Two qubits with YY coupling, and one mode with transverse coupling

With Pauli matrices X, Y, Z and an untruncated oscillator a, in units of a's quantum,
H = 1.5(Z₁ + Z₂) − 0.25Y₁Y₂ + a†a + 0.4X₂(a + a†).
Bound the ground energy E from below, by sums of squares and by constraints on the ground state's moments.

Bounds are rounded outwards (lower ones down, upper ones up). Gaps and percentages come from the printed numbers, unless stated otherwise.

H is real and commutes with Z₁Z₂(−1)^(a†a). A Ritz state with up to 6 quanta gives E ≤ −3.05149486, which is S ≈ 0.0411 below the uncoupled level at −3.0104. Dropping the square A†A with A = 0.4X₂ + a leaves −0.16 + 1.5(Z₁ + Z₂) − 0.25Y₁Y₂, so E ≥ −3.1704, a gap of 2.9 S.

Any other squares A†A may be dropped too, if what remains acts on the qubits alone. Letting A combine a, a† and qubit operators of the same symmetry gives −3.05218, closing 99% of that gap. Further terms in A, the best pair first, with the runners-up in brackets:
Z₁Z₂a and Z₁Z₂a†: −3.051514, 99.98% closed (in their place, the pair with Z₂a would reach about −3.051514 and that with X₁X₂a −3.052103).

Pruned and rounded, such a certificate is H = R + Σ Qᵢⱼvᵢ†vⱼ, with Q positive semidefinite and given by its lower triangle:
v = (X₂, iY₂, Z₁X₂, iZ₁Y₂, a, a†),
Q = [0.449; −0.159, 0.062; −0.132, 0.057, 0.061; 0.389, −0.15, −0.14, 0.368; 0.294, −0.043, 0.043, 0.105, 0.968; 0.106, −0.043, −0.043, 0.105, 0, 0.032].
Expanding reproduces H's terms with oscillators, here up to adjoints:
X₂a: 0.294 + 0.106 = 0.4
a†a: 0.968 + 0.032 = 1
iY₂a: 0.043 − 0.043 = 0
Z₁X₂a: 0.043 − 0.043 = 0
iZ₁Y₂a: −0.105 + 0.105 = 0
What remains is R = −0.972 + 2.064Z₁ + 0.902Z₂ − 0.25Y₁Y₂ + 0.892Z₁Z₂, whose lowest eigenvalue gives E ≥ −3.057. This short version closes 95% of the first gap.

Allowing every A that is linear in the oscillator is the same as minimizing ⟨H⟩ over moments of degree 2 with all ⟨A†A⟩ ≥ 0, and gives −3.051512. An eigenstate also has ⟨[H, O]⟩ = 0, which that optimum violates. Of the most violated cases, these four gain most, with shares from unrounded bounds:
[H, X₁X₂a²] = −0.8X₁a − 2X₁X₂a² + 3i(X₁Y₂a² + Y₁X₂a²) has the mean 0.0051. Imposed alone, it closes 38% of what is left.
[H, iY₁X₂a²] = −0.8iY₁a − 0.5Z₂a² + 3(X₁X₂a² − Y₁Y₂a²) − 2iY₁X₂a² has the mean −0.0048. Imposed alone, it closes 36% of what is left.
[H, iY₁X₂a†a] = 0.4i(Y₁a − Y₁a†) − 0.5Z₂a†a + 3(X₁X₂a†a − Y₁Y₂a†a) has the mean −4.3e-4. Imposed alone, it closes 7.6% of what is left.
[H, X₁Z₂a] = −0.4iX₁Y₂ − X₁Z₂a + 3iY₁Z₂a − 0.8i(X₁Y₂a² + X₁Y₂a†a) has the mean −5.3e-4. Imposed alone, it closes under 1% of what is left.
A ground state has ⟨O†[H, O]⟩ ≥ 0 as well, since O cannot lower its energy. One case limits the fourth moment:
O = a²: ⟨0.8X₂a†²a + 2a†²a²⟩ ≤ 0.

In the table O runs over the products whose commutator fits the degree, and ⟨Oᵢ†[H, Oⱼ]⟩ is a positive matrix.
constraints | moments | lower bound | gap/S | time
degree 2: squares | 27 | −3.051512 | 4.2e-4 | 20 ms
and [H, O] | 27 | −3.0514992 | 1.1e-4 | 20 ms
and O†[H, O] | 27 | −3.05149487* | 2.4e-7 | 50 ms
degree 4: squares alone | 65 | −3.051512 | 4.2e-4 | 30 ms
and O†[H, O] for O = a² | 65 | −3.05149488* | 4.9e-7 | 40 ms
and [H, O] | 65 | −3.05149487* | 2.4e-7 | 40 ms
and O†[H, O] | 65 | −3.05149487* | 2.4e-7 | 90 ms
*Proved, but the solver was too inaccurate to tell whether these constraints give more.
Squares of degree 4 alone gain nothing, as their quartic terms cannot cancel. The solver's residuals are bounded with the ground state's ‖aᵏψ‖ ≤ 0.4ᵏ, which follows from taking those powers for O. Maximizing ⟨H⟩ under the last row's constraints gives E ≤ −3.0514948 with no trial state.

With ⟨H⟩ held below the Ritz bound, the sixth row encloses these moments of the equal mixture of ground states:
moment | first row's optimum (uncertified) | proved
⟨Z₁⟩ | −0.997 | [−0.9967, −0.9966]
⟨Z₂⟩ | −0.976 | [−0.9757, −0.9756]
⟨Y₁Y₂⟩ | 0.082 | [0.0817, 0.0818]
⟨X₂a⟩ | −0.106 | [−0.1061, −0.1060]
⟨a²⟩ | 0.042 | [0.0424, 0.0425]
⟨a†a⟩ | 0.012 | [0.0122, 0.0123]